Exactly solvable pieces for the spin-1 Heisenberg model on the J₁–J₂–J₃ triangular lattice, J = (1, 3/4, 1/3)

Spins 1 sit on the infinite J₁–J₂–J₃ triangular lattice. Its 2D cell has one site (A), and A(1,0) is A shifted by (1,0) cells. Each cell's nine bonds form three symmetry classes:
class 1, J₁ = 1: A–A(1,0), A–A(0,1), A–A(1,−1) (first neighbours, making a connected net)
class 2, J₂ = 3/4: A–A(1,1), A–A(2,−1), A–A(1,−2) (second neighbours, making separate nets)
class 3, J₃ = 1/3: A–A(2,0), A–A(0,2), A–A(2,−2) (third neighbours, making separate nets)
H = Σ J Sᵢ·Sⱼ counts each bond once, with ħ = 1. Bound the ground-state energy per site, e.

Decimal bounds are rounded outwards (lower ones down, upper ones up). Gaps and percentages come from the printed numbers.

Let cₖ be the mean of ⟨S·S⟩ over class k. The classes have 3, 3 and 3 bonds per site, so e = 3c₁ + (9/4)c₂ + c₃. An operator inequality on a small piece, averaged over its symmetry copies, constrains c₁, c₂ and c₃ in any state. Minimizing e under such constraints gives a lower bound. A piece's sites are numbered as listed, and a sum of spins shares its letter with its quantum number.

Single bonds allow −2 ≤ c₁, c₂, c₃ ≤ 1, so e ≥ −25/2, with the optimum c = (−2, −2, −2).

Stars.
(a) On the twelve-arm star {A, A(1,0), A(−1,0), A(0,1), A(0,−1), A(2,0), A(−2,0), A(1,−1), A(−1,1), A(0,2), A(0,−2), A(2,−2), A(−2,2)}, K = S₂+…+S₁₃ and T = S₁+K give S₁·K = (1/2)T(T+1) − (1/2)K(K+1) − 1, with minimum −13 at (K, T) = (12, 11) (next −12 at (11, 10), then −11 at (10, 9)). Its six class-1 and six class-3 bonds give 6c₁ + 6c₃ ≥ −13, which the last optimum's −24 violates.
(b) The twelve-arm star {A, A(1,0), A(−1,0), A(0,1), A(0,−1), A(1,1), A(1,−1), A(−1,1), A(−1,−1), A(2,−1), A(−2,1), A(1,−2), A(−1,2)} has the levels of (a). Its six class-1 and six class-2 bonds give 6c₁ + 6c₂ ≥ −13, which the last optimum's −24 violates.
(c) On the 18-arm star {A, A(1,0), A(−1,0), A(0,1), A(0,−1), A(2,0), A(−2,0), A(1,1), A(1,−1), A(−1,1), A(−1,−1), A(0,2), A(0,−2), A(2,−1), A(−2,1), A(1,−2), A(−1,2), A(2,−2), A(−2,2)}, K = S₂+…+S₁₉ and T = S₁+K give S₁·K = (1/2)T(T+1) − (1/2)K(K+1) − 1, with minimum −19 at (K, T) = (18, 17) (next −18 at (17, 16), then −17 at (16, 15)). Its six class-1, six class-2 and six class-3 bonds give 6c₁ + 6c₂ + 6c₃ ≥ −19, which the last optimum's −36 violates.
By (a), (b) and (c), e = (1/8)(6c₁ + 6c₃) + (1/3)(6c₁ + 6c₂) + (1/24)(6c₁ + 6c₂ + 6c₃) ≥ −13/8 − 13/3 − 19/24 = −27/4, now at c = (−7/6, −1, −1).

Simplices.
(d) On the triangle {A, A(1,1), A(−1,2)}, T = S₁+S₂+S₃ gives S₁·S₂ + S₁·S₃ + S₂·S₃ = (1/2)T(T+1) − 3, with minimum −3 at T = 0 (next −2 at 1, then 0 at 2). Its three bonds of class 2 give 3c₂ ≥ −3, which the last optimum's −3 just meets.
(e) On the 6-site simplex {A, A(0,1), A(2,0), A(1,1), A(1,−1), A(2,−1)}, T = S₁+…+S₆ gives (the sum of all pairs' products among S₁, S₂, S₃, S₄, S₅, S₆) = (1/2)T(T+1) − 6, with minimum −6 at T = 0 (next −5 at 1, then −3 at 2). Its six class-1, six class-2 and three class-3 bonds give 6c₁ + 6c₂ + 3c₃ ≥ −6, which the last optimum's −16 violates.
(f) On the 7-site simplex {A, A(1,0), A(−1,0), A(0,1), A(0,−1), A(1,−1), A(−1,1)}, T = S₁+…+S₇ gives (the sum of all pairs' products among S₁, S₂, S₃, S₄, S₅, S₆, S₇) = (1/2)T(T+1) − 7, with minimum −7 at T = 0 (next −6 at 1, then −4 at 2). Its twelve class-1, six class-2 and three class-3 bonds give 12c₁ + 6c₂ + 3c₃ ≥ −7, which the last optimum's −23 violates.
By (d), (e) and (f), e = (1/12)(3c₂) + (1/6)(6c₁ + 6c₂ + 3c₃) + (1/6)(12c₁ + 6c₂ + 3c₃) ≥ −1/4 − 1 − 7/6 = −29/12, now at c = (−1/6, −1, 1/3).

Complete multipartite pieces gain nothing, as c = (−1/6, −1, 1/3) still satisfies all 82 inequalities kept for these pieces, which aren't listed here.

Pieces with weighted inner bonds.
(g) On the three-triangle windmill {A, A(1,1), A(2,−1), A(−1,−1), A(1,−2), A(−2,1), A(−1,2)}, K = S₂+S₃, L = S₄+S₅, M = S₆+S₇, N = K+L+M and T = S₁+N give 2S₁·N + S₆·S₇ + S₄·S₅ + S₂·S₃ = T(T+1) − N(N+1) + (1/2)M(M+1) + (1/2)L(L+1) + (1/2)K(K+1) − 8, with minimum −11 at (K, L, M, N, T) = (1, 1, 1, 3, 2), (1, 1, 2, 4, 3), (1, 2, 2, 5, 4) and (2, 2, 2, 6, 5) (next −10), up to swapping like groups of sites. Its nine bonds of class 2, counted with their weights, give 15c₂ ≥ −11, which the last optimum's −15 violates.
(h) On the 7-site simplex {A, A(1,0), A(−1,0), A(0,1), A(0,−1), A(1,−1), A(−1,1)}, K = S₂+…+S₇ and T = S₁+K give S₁·K + 2(the sum of all pairs' products among S₂, S₃, S₄, S₅, S₆, S₇) = (1/2)T(T+1) + (1/2)K(K+1) − 13, with minimum −12 at (K, T) = (0, 1) and (1, 0) (next −11 at (1, 1), then −9 at (1, 2) and (2, 1)). Its twelve class-1, six class-2 and three class-3 bonds, counted with their weights, give 18c₁ + 12c₂ + 6c₃ ≥ −12, which the last optimum's −13 violates.
By (g) and (h), e = (1/60)(15c₂) + (1/6)(18c₁ + 12c₂ + 6c₃) ≥ −11/60 − 2 = −131/60, now at c = (−34/105, −11/15, 46/105).

Trial states give upper bounds.
Point the spins in a plane, and turn them by 5° and 130° per cell along the two axes. Then c₁ = (1/3)cos 5° + (1/3)cos 125° + (1/3)cos 130°, c₂ = (1/3)cos 105° + (1/3)cos 120° + (1/3)cos 135° and c₃ = (1/3)cos 10° + (1/3)cos 100° + (1/3)cos 110°, so e ≤ −1.1632.
Put A up, reversing with each step along the second axis. Then 2 of 3, 2 of 3 and 0 of 3 bonds are antiparallel, so c = (−1/3, −1/3, 1) and e ≤ −3/4 = −0.75.
On each antiparallel bond, with i up and j down, now apply exp(−2iθ SˣᵢSʸⱼ), and write s = sin θ, u = cos θ. These gates commute, and a partner of spin S shortens a site's mean spin by u^(2S). Summing 2S over a site's partners gives m = 16. With g = uᵐ⁻¹, a gated bond's ⟨S·S⟩ is multiplied by gᵢgⱼ + s(gᵢ + gⱼ), and any other's by u^(2S) for each partner that its ends don't share:
  c₁ = (1/3)u⁸ − (2/3)u³⁰ − (4/3)su¹⁵
  c₂ = (1/3)u¹⁶ − (2/3)u³⁰ − (4/3)su¹⁵
  c₃ = (1/3)u¹⁶ + (2/3)u²⁰
At s = 0.1, c ≈ (−0.37683, −0.38944, 0.91050) and e ≤ −1.0962.
Or isolate the tetrahedron {A, A(1,0), A(0,1), A(1,−1)}, repeated by (2,−2) and (1,1). Rotation-averaged ground states make all other bonds vanish. On {A, A(1,0), A(0,1), A(1,−1)}, K = S₃+S₄ and T = S₁+S₂+K give S₁·S₂ + S₁·K + S₂·K + (3/4)S₃·S₄ = (1/2)T(T+1) − (1/8)K(K+1) − 7/2, with minimum −17/4 at (K, T) = (2, 0). So e ≤ (−17/4)/4 = −17/16 = −1.0625.

Each row keeps the pieces above it, except in the last column. Gaps run from the exact fractions above to the −1.1632 of the coplanar state, relative to its magnitude.
pieces added | inequalities kept for these pieces (the strongest for each left side) | e ≥ | gap | e ≥ from these and single bonds
single bonds | 6 | −12.5000 | 975% | −12.5000
stars | 7 | −6.7500 | 480% | −6.7500
simplices | 19 | −2.4167 | 108% | −2.4167
complete multipartite pieces | 82 | −2.4167 | 108% | −3.4303
pieces with weighted inner bonds | 9104 | −2.1834 | 88% | −2.1834
The last column also rests on:
  5c₁ + 6c₂ + 2c₃ ≥ −8, from equal weights on the complete multipartite graph of 1 + 1 + 2 + 2 sites {A, A(0,−1), A(1,0), A(−1,−1), A(−1,1), A(1,−2)}
  13c₁ + 7c₂ + 6c₃ ≥ −10, from equal weights on the complete multipartite graph of 1 + 1 + 1 + 1 + 2 + 2 sites {A, A(1,0), A(0,1), A(−1,1), A(−1,0), A(1,1), A(1,−1), A(−1,2)}
  for complete multipartite pieces, e = (14/43)(−c₃) + (33/172)(5c₁ + 6c₂ + 2c₃) + (27/172)(13c₁ + 7c₂ + 6c₃) ≥ −14/43 − 66/43 − 135/86 = −295/86
Of the inequalities kept in all rows together, 9202 aren't printed above, as no bound in the table needs them.

So −2.1834 ≤ e ≤ −1.1632. The coplanar state, with c ≈ (−0.07339, −0.48864, 0.15638), leaves slack 3.6704 in (g) and 5.7536 in (h). Multiplied by 1/60 and 1/6, that is 6% and 94% of the gap of 1.0202. With e ≤ −1.1632, single bonds and the lettered inequalities force −1.058 ≤ c₁ ≤ 0.829; c₂ ≥ −0.734.

Varying J₂ alone also uses:
  15c₃ ≥ −11, from weights 2 (1–2, 1–3, 1–4, 1–5, 1–6, 1–7) and 1 (2–3, 4–5, 6–7) on the three-triangle windmill {A, A(2,0), A(0,2), A(−2,0), A(−2,2), A(0,−2), A(2,−2)}
  18c₁ + 6c₂ + 3c₃ ≥ −9, from weights 2 (1–2, 1–3, 1–4, 1–5, 1–6, 1–7) and 1 (2–3, 2–4, 2–5, 2–6, 2–7, 3–4, 3–5, 3–6, 3–7, 4–5, 4–6, 4–7, 5–6, 5–7, 6–7) on the 7-site simplex {A, A(1,0), A(−1,0), A(0,1), A(0,−1), A(1,−1), A(−1,1)}
  24c₁ + 6c₂ + 3c₃ ≥ −12, from weights 3 (1–2, 1–3, 1–4, 1–5, 1–6, 1–7) and 1 (2–3, 2–4, 2–5, 2–6, 2–7, 3–4, 3–5, 3–6, 3–7, 4–5, 4–6, 4–7, 5–6, 5–7, 6–7) on the 7-site simplex {A, A(1,0), A(−1,0), A(0,1), A(0,−1), A(1,−1), A(−1,1)}
  35c₁ + 16c₂ + 11c₃ ≥ −20, from weights 3 (4–5, 4–6, 4–7, 4–8, 5–6, 5–7, 5–8, 6–7, 6–8, 7–8) and 2 (1–4, 1–5, 1–6, 1–7, 1–8, 2–3, 2–4, 2–5, 2–6, 2–7, 2–8, 3–4, 3–5, 3–6, 3–7, 3–8) on the 8-site piece {A(−1,3), A, A(1,0), A(0,1), A(1,1), A(−1,1), A(0,2), A(−1,2)}
  98c₁ + 34c₂ + 34c₃ ≥ −60, from weights 10 (5–6, 5–7, 5–8, 6–7, 6–8, 7–8), 6 (1–5, 1–6, 1–7, 1–8, 2–5, 2–6, 2–7, 2–8, 3–5, 3–6, 3–7, 3–8, 4–5, 4–6, 4–7, 4–8) and 5 (1–2, 3–4) on the 8-site piece {A(2,0), A(0,2), A(1,−1), A(−1,1), A, A(1,0), A(0,1), A(1,1)}
The bound is then a broken line:
J₂ | optimal c | e ≥
0 to 1/4 | (−79/120, 1, −11/15) | −65/24 + 3J₂
1/4 to 89/261 | (−307/570, 99/190, −11/15) | −1339/570 + (297/190)J₂
89/261 to 55/159 | (−1/2, 11/34, −11/17) | −73/34 + (33/34)J₂
55/159 to 11/28 | (−5/11, 2/11, −7/11) | −2 + (6/11)J₂
11/28 to 16/35 | (−233/567, 62/405, −11/15) | −1858/945 + (62/135)J₂
16/35 to 2/3 | (−9/55, −64/165, −11/15) | −202/165 − (64/55)J₂
2/3 to 2 | (−34/105, −11/15, 46/105) | −8/15 − (11/5)J₂